Order of two Bloch levels at X in a simple cubic lattice with space group P23

A particle in the infinite continuum has H = −∇² + V, with

V = −C₁ + 0.4 C₂
C₁ = sin x sin y sin z
C₂ = cos(2x + y) + cos(2x − y) + cyclic

Lengths are in units of a/2π and energies of (2πħ/a)²/2m, for a cube of side a. Reciprocal vectors G = (h, j, l) have integer entries, and |G|² = h² + j² + l².

At Bloch vector k = (1/2, 0, 0), sector A is even under (x, y, z) → (−x, −y, z) and (−x, y, −z). Sector B is odd under (−x, −y, z) and (−x, y, −z). Bound their lowest levels, E_A and E_B, and Δ = E_B − E_A. “+ cyclic” adds the two images, under x → y → z → x, of all the terms before it in its sum.

Bounds are rounded outwards (lower ones down, upper ones up). Percentages and bounds on Δ come from the printed numbers.

Term by term V ≥ −(1×1 + 0.4×6) = −3.4, and subdividing the cell proves V ≥ v = −2.41.

Sector A has symmetrized waves of kinetic energy 0.25, 1.25, 1.25, …, of which 21 are needed.

function | kinetic energy t | mean square
f₁ = cos(x/2) | 0.25 | 1/2
f₂ = sin(x/2) sin y sin z | 2.25 | 1/8
f₃ = cos(3x/2) cos y | 3.25 | 1/4
f₄ = cos(3x/2) cos y cos z | 4.25 | 1/8
f₅ = sin(3x/2) sin y sin z | 4.25 | 1/8
f₆ = cos(x/2) cos 2z | 4.25 | 1/4
f₇ = cos(x/2) cos 2y cos z | 5.25 | 1/8
f₈ = sin(x/2) sin y sin 2z | 5.25 | 1/8
f₉ = cos(3x/2) cos 2z | 6.25 | 1/4
f₁₀ = cos(5x/2) cos y | 7.25 | 1/4
f₁₁ = cos(3x/2) cos 2y cos z | 7.25 | 1/8
f₁₂ = sin(3x/2) sin y sin 2z | 7.25 | 1/8
f₁₃ = cos(5x/2) cos y cos z | 8.25 | 1/8
f₁₄ = cos(3x/2) cos 3y cos z | 12.25 | 1/8
f₁₅ = sin(x/2) sin 3y sin 2z | 13.25 | 1/8
f₁₆ = cos(x/2) cos 2y cos 3z | 13.25 | 1/8
f₁₇ = sin(3x/2) sin 3y sin 2z | 15.25 | 1/8
f₁₈ = cos(3x/2) cos 2y cos 3z | 15.25 | 1/8
f₁₉ = cos(5x/2) cos 3y cos z | 16.25 | 1/8
f₂₀ = cos(x/2) cos 4y | 16.25 | 1/4
f₂₁ = cos(x/2) cos 4y cos 2z | 20.25 | 1/8

C₁f₁ = (1/2) f₂ + (1/2) f₅
C₂f₁ = f₃ + f₆ + 2 f₇ + f₉ + f₁₀
Vf₁ = −0.5 f₂ + 0.4 f₃ − 0.5 f₅ + 0.4 f₆ + 0.8 f₇ + 0.4 f₉ + 0.4 f₁₀
C₁f₇ = −(1/8) f₈ − (1/8) f₁₂ + (1/8) f₁₅ + (1/8) f₁₇
C₂f₇ = (1/2) f₁ + (1/2) f₄ + (1/2) f₆ + (1/2) f₇ + (1/2) f₁₁ + (1/2) f₁₃ + (1/2) f₁₄ + (1/2) f₁₆ + (1/2) f₁₈ + (1/2) f₁₉ + (1/2) f₂₀ + (1/2) f₂₁
Vf₇ = 0.2 f₁ + 0.2 f₄ + 0.2 f₆ + 0.2 f₇ + 0.125 f₈ + 0.2 f₁₁ + 0.125 f₁₂ + 0.2 f₁₃ + 0.2 f₁₄ − 0.125 f₁₅ + 0.2 f₁₆ − 0.125 f₁₇ + 0.2 f₁₈ + 0.2 f₁₉ + 0.2 f₂₀ + 0.2 f₂₁

So f₁ has energy θ = 0.25, and squared couplings (after normalization) w₂ = 0.5²/4 = 0.0625, w₃ = 0.4²/2 = 0.08, w₅ = 0.5²/4 = 0.0625, w₆ = 0.4²/2 = 0.08, w₇ = 0.8²/4 = 0.16, w₉ = 0.4²/2 = 0.08 and w₁₀ = 0.4²/2 = 0.08. Orthogonal to f₁ and f₇, H ≥ t + v ≥ 1.25 − 2.41 = −1.16. So E = −1.17 is a lower bound if the Schur complement of H − E on f₁ and f₇ is nonnegative. Each other function lowers that by at most the product of its couplings over t + v − E, which leaves 1/2 × [[a, b], [b, c]], with
a = 1.42 − 0.0625/1.01 − 0.08/2.01 − 0.1425/3.01 − 0.08/5.01 − 0.08/6.01 ≥ 1.241
c = 1.655 − 0.03/3.01 − (1/256)/4.01 − (89/6400)/6.01 − 0.01/7.01 − 0.01/11.01 − (89/6400)/12.01 − (89/6400)/14.01 − 0.03/15.01 − 0.01/19.01 ≥ 1.634
|b| = |0.2 − 0.04/3.01| ≤ 0.187
As a > 0 and ac ≥ b², E_A ≥ −1.17. From above, f₁ + u f₇ has energy (0.25 + 0.4 u + 1.3625 u²)/(1 + 0.25 u²), and u = −0.15 gives E_A ≤ 0.22.

Sector B starts at t = 0.25, 1.25, 1.25, …, of which 21 are needed.

function | t | mean square
g₁ = sin(x/2) | 0.25 | 1/2
g₂ = cos(x/2) sin y sin z | 2.25 | 1/8
g₃ = sin(3x/2) cos y | 3.25 | 1/4
g₄ = cos(3x/2) sin y sin z | 4.25 | 1/8
g₅ = sin(3x/2) cos y cos z | 4.25 | 1/8
g₆ = sin(x/2) cos 2z | 4.25 | 1/4
g₇ = sin(x/2) cos 2y cos z | 5.25 | 1/8
g₈ = cos(x/2) sin y sin 2z | 5.25 | 1/8
g₉ = sin(3x/2) cos 2z | 6.25 | 1/4
g₁₀ = sin(5x/2) cos y | 7.25 | 1/4
g₁₁ = sin(3x/2) cos 2y cos z | 7.25 | 1/8
g₁₂ = cos(3x/2) sin y sin 2z | 7.25 | 1/8
g₁₃ = sin(5x/2) cos y cos z | 8.25 | 1/8
g₁₄ = sin(3x/2) cos 3y cos z | 12.25 | 1/8
g₁₅ = cos(x/2) sin 3y sin 2z | 13.25 | 1/8
g₁₆ = sin(x/2) cos 2y cos 3z | 13.25 | 1/8
g₁₇ = cos(3x/2) sin 3y sin 2z | 15.25 | 1/8
g₁₈ = sin(3x/2) cos 2y cos 3z | 15.25 | 1/8
g₁₉ = sin(5x/2) cos 3y cos z | 16.25 | 1/8
g₂₀ = sin(x/2) cos 4y | 16.25 | 1/4
g₂₁ = sin(x/2) cos 4y cos 2z | 20.25 | 1/8

C₁g₁ = (1/2) g₂ − (1/2) g₄
C₂g₁ = −g₃ − g₆ + 2 g₇ + g₉ + g₁₀
Vg₁ = −0.5 g₂ − 0.4 g₃ + 0.5 g₄ − 0.4 g₆ + 0.8 g₇ + 0.4 g₉ + 0.4 g₁₀
C₁g₇ = −(1/8) g₈ + (1/8) g₁₂ + (1/8) g₁₅ − (1/8) g₁₇
C₂g₇ = (1/2) g₁ − (1/2) g₅ + (1/2) g₆ − (1/2) g₇ + (1/2) g₁₁ + (1/2) g₁₃ − (1/2) g₁₄ − (1/2) g₁₆ + (1/2) g₁₈ + (1/2) g₁₉ + (1/2) g₂₀ + (1/2) g₂₁
Vg₇ = 0.2 g₁ − 0.2 g₅ + 0.2 g₆ − 0.2 g₇ + 0.125 g₈ + 0.2 g₁₁ − 0.125 g₁₂ + 0.2 g₁₃ − 0.2 g₁₄ − 0.125 g₁₅ − 0.2 g₁₆ + 0.125 g₁₇ + 0.2 g₁₈ + 0.2 g₁₉ + 0.2 g₂₀ + 0.2 g₂₁

Here θ = 0.25, and w₂ = 0.5²/4 = 0.0625, w₃ = 0.4²/2 = 0.08, w₄ = 0.5²/4 = 0.0625, w₆ = 0.4²/2 = 0.08, w₇ = 0.8²/4 = 0.16, w₉ = 0.4²/2 = 0.08 and w₁₀ = 0.4²/2 = 0.08. Keeping g₁ and g₇, with E = −1.17 below 1.25 − 2.41:
a = 1.42 − 0.0625/1.01 − 0.08/2.01 − 0.1425/3.01 − 0.08/5.01 − 0.08/6.01 ≥ 1.241
c = 1.555 − 0.03/3.01 − (1/256)/4.01 − (89/6400)/6.01 − 0.01/7.01 − 0.01/11.01 − (89/6400)/12.01 − (89/6400)/14.01 − 0.03/15.01 − 0.01/19.01 ≥ 1.534
|b| = |0.2 + 0.04/3.01| ≤ 0.214
As a > 0 and ac ≥ b², E_B ≥ −1.17. From above, g₁ + u g₇ has energy (0.25 + 0.4 u + 1.2625 u²)/(1 + 0.25 u²), and u = −0.17 gives E_B ≤ 0.22.

So far −1.39 ≤ Δ ≤ 1.39, which leaves the order open. Now let P project on a sector's n functions of least kinetic energy, listed above or not. Ritz's upper bound ignores the rest. Schur's lower bound keeps the couplings to them, but lowers V to −2.41 among them. Aronszajn's lowers W = V + 2.41 ≥ 0 to WP(PWP)⁻¹PW, and also bounds the second level, which Temple's inequality needs.

sector | n | Ritz (upper) | Schur | Aronszajn | Temple | (upper − best lower)/splitting | time
A | 1 | 0.25 | −1.17 | −1.17 | no bound | 3.8×10⁴% | 5 ms
A | 3 | 0.25 | −0.34 | −0.30 | no bound | 1.5×10⁴% | 5 ms
A | 8 | 0.20 | 0.01 | 0.02 | −0.41 | 4847% | 5 ms
A | 19 | 0.117 | 0.098 | 0.098 | 0.012 | 512% | 8 ms
A | 45 | 0.10470 | 0.10375 | 0.10377 | 0.09300 | 25% | 15 ms
A | 103 | 0.1039296 | 0.1039211 | 0.1039211 | 0.1037382 | 0.23% | 37 ms
A | 232 | 0.10392201 | 0.10392197 | 0.10392197 | 0.10392073 | 0.0011% | 0.1 s
B | 1 | 0.25 | −1.17 | −1.17 | no bound | 3.8×10⁴% | 4 ms
B | 3 | 0.25 | −0.34 | −0.30 | no bound | 1.5×10⁴% | 5 ms
B | 8 | 0.19 | 0.02 | 0.03 | −0.58 | 4308% | 6 ms
B | 19 | 0.113 | 0.094 | 0.094 | −0.009 | 512% | 7 ms
B | 45 | 0.1011 | 0.1000 | 0.1000 | 0.0861 | 30% | 15 ms
B | 103 | 0.100219 | 0.100207 | 0.100207 | 0.099927 | 0.32% | 65 ms
B | 232 | 0.10020826 | 0.10020821 | 0.10020821 | 0.10020640 | 0.0013% | 0.2 s

Hence −0.00371380 ≤ Δ ≤ −0.00371371, and B is lower. Among all the levels at this k (uncertified), E_A is band 2 and E_B is band 1.

First-order perturbation theory gives Δ = 0, missing the splitting. Second order gives 0.25 − 0.0625/2 − 0.08/3 − 0.1425/4 − 0.16/5 − 0.08/6 − 0.08/7 ≈ 0.09970 for A, which is provably too low, by about 114% of |Δ|. For B it gives 0.25 − 0.0625/2 − 0.08/3 − 0.1425/4 − 0.16/5 − 0.08/6 − 0.08/7 ≈ 0.09970, which is provably too low, by about 14% of |Δ|.

Against E_B ≈ 0.1002, at n = 8 the Ritz value, 0.1897, is 0.0895 too high and the Schur bound, 0.0283, is 0.0719 too low. The omitted part of the state has mean kinetic energy 5.2 and mean potential −0.4 (uncertified), where the bound assumes −2.41. Giving every omitted function the least of their kinetic energies, 4.25, makes the Schur bound −0.0484, which multiplies its error by 2.1. Using the floor −3.4 instead makes the Schur bound −0.0753, which multiplies its error by 2.4.